Kerr modes with frequency doubling on an infinite two-leg ladder

The a are boson annihilation operators, with no limit on the numbers n = a†a. H is the sum of h over all shifts of the site numbers by multiples of 2. Enclose the ground-state energy per cell, e₀, for
  (a) h = 6a₁†a₁ + 6a₂†a₂ + 2a₁†²a₁² + 2a₂†²a₂² − (6a₁² + 6a₂² + 3a₂†²a₁ + 2a₃†²a₁ + 2a₄†²a₂ + h.c.)
  (b) h = a₁†²a₁² + a₂†²a₂² − (2a₂†²a₁ + a₃†²a₁ + a₄†²a₂ + h.c.)
  (c) h = a₁†a₁ + a₂†a₂ + 3a₁†²a₁² + 3a₂†²a₂² − (6a₂†²a₁ + 6a₃†²a₁ + 6a₄†²a₂ + h.c.)
  (d) h = −4a₁†a₁ − 4a₂†a₂ + 3a₁†²a₁² + 3a₂†²a₂² − (8a₁² + 8a₂² + 6a₂†²a₁ + 4a₃†²a₁ + 4a₄†²a₂ + h.c.)

(a) With |A|² = A†A, put each term that changes the n's into a square:
  (3/4)|4a₁ − a₂²|² = 12a₁†a₁ + (3/4)a₂†²a₂² − (3a₂†²a₁ + h.c.)
  (2/3)|3a₁ − a₃²|² = 6a₁†a₁ + (2/3)a₃†²a₃² − (2a₃†²a₁ + h.c.)
  (2/3)|3a₂ − a₄²|² = 6a₂†a₂ + (2/3)a₄†²a₄² − (2a₄†²a₂ + h.c.)
  (2/3)|−9 + a₁²|² = 54 + (2/3)a₁†²a₁² − (6a₁² + h.c.)
  (6/11)|−11 + a₂²|² = 66 + (6/11)a₂†²a₂² − (6a₂² + h.c.)
Since a†²a² = n(n − 1), what is left, up to shifts, is −120 and a function of each whole number n:
  (2/3)n₁(n₁ − 1) − 12n₁ ≥ −60, at n₁ = 9
  (5/132)n₂(n₂ − 1) ≥ 0, at n₂ = 0
The squares are nonnegative, so adding all this gives e₀ ≥ −180.

For an upper bound, take coherent states with α = (3, 3.2) in every cell, which replace each a and a† by its α. Then ⟨h⟩ = 6·9 + 6·10.24 + 2·81 + 2·104.8576 − 12·9 − 12·10.24 − 6·30.72 − 4·27 − 4·32.768 = −167.1168.

Hence −180 ≤ e₀ ≤ −167.1168, a gap of 7.7% of the trial energy's depth below the vacuum (at 0).

(b) Take
  (1/2)|4a₁ − a₂²|² = 8a₁†a₁ + (1/2)a₂†²a₂² − (2a₂†²a₁ + h.c.)
  (1/3)|3a₁ − a₃²|² = 3a₁†a₁ + (1/3)a₃†²a₃² − (a₃†²a₁ + h.c.)
  (1/3)|3a₂ − a₄²|² = 3a₂†a₂ + (1/3)a₄†²a₄² − (a₄†²a₂ + h.c.)
What is left, up to shifts, is
  (2/3)n₁(n₁ − 1) − 11n₁ ≥ −51, at n₁ = 9
  (1/6)n₂(n₂ − 1) − 3n₂ ≥ −15, at n₂ = 9
So e₀ ≥ −66.

For an upper bound, take coherent states with α = (2.8, 3.2) in every cell. Then ⟨h⟩ = 61.4656 + 104.8576 − 4·28.672 − 2·21.952 − 2·32.768 = −57.8048.

Hence −66 ≤ e₀ ≤ −57.8048, a gap of 14% of the trial energy's depth below the vacuum (at 0).

(c) Take
  |6a₁ − a₂²|² = 36a₁†a₁ + a₂†²a₂² − (6a₂†²a₁ + h.c.)
  (3/2)|4a₁ − a₃²|² = 24a₁†a₁ + (3/2)a₃†²a₃² − (6a₃†²a₁ + h.c.)
  (3/2)|4a₂ − a₄²|² = 24a₂†a₂ + (3/2)a₄†²a₄² − (6a₄†²a₂ + h.c.)
What is left, up to shifts, is
  (3/2)n₁(n₁ − 1) − 59n₁ ≥ −610, at n₁ = 20
  (1/2)n₂(n₂ − 1) − 23n₂ ≥ −276, at n₂ = 23
So e₀ ≥ −886.

For an upper bound, take coherent states with α = (4.2, 4.8) in every cell. Then ⟨h⟩ = 17.64 + 23.04 + 3·311.1696 + 3·530.8416 − 12·96.768 − 12·74.088 − 12·110.592 = −810.6624.

Hence −886 ≤ e₀ ≤ −810.6624, a gap of 9.3% of the trial energy's depth below the vacuum (at 0).

(d) Take
  |6a₁ − a₂²|² = 36a₁†a₁ + a₂†²a₂² − (6a₂†²a₁ + h.c.)
  |4a₁ − a₃²|² = 16a₁†a₁ + a₃†²a₃² − (4a₃†²a₁ + h.c.)
  (2/3)|6a₂ − a₄²|² = 24a₂†a₂ + (2/3)a₄†²a₄² − (4a₄†²a₂ + h.c.)
  (2/3)|−12 + a₁²|² = 96 + (2/3)a₁†²a₁² − (8a₁² + h.c.)
  (2/3)|−12 + a₂²|² = 96 + (2/3)a₂†²a₂² − (8a₂² + h.c.)
What is left, up to shifts, is −192 and
  (4/3)n₁(n₁ − 1) − 56n₁ ≥ −616, at n₁ = 21
  (2/3)n₂(n₂ − 1) − 28n₂ ≥ −308, at n₂ = 21
So e₀ ≥ −1116.

For an upper bound, take coherent states with α = (4, 4.5) in every cell. Then ⟨h⟩ = −4·16 − 4·20.25 + 3·256 + 3·410.0625 − 16·16 − 16·20.25 − 12·81 − 8·64 − 8·91.125 = −939.8125.

Hence −1116 ≤ e₀ ≤ −939.8125, a gap of 19% of the trial energy's depth below the vacuum (at 0).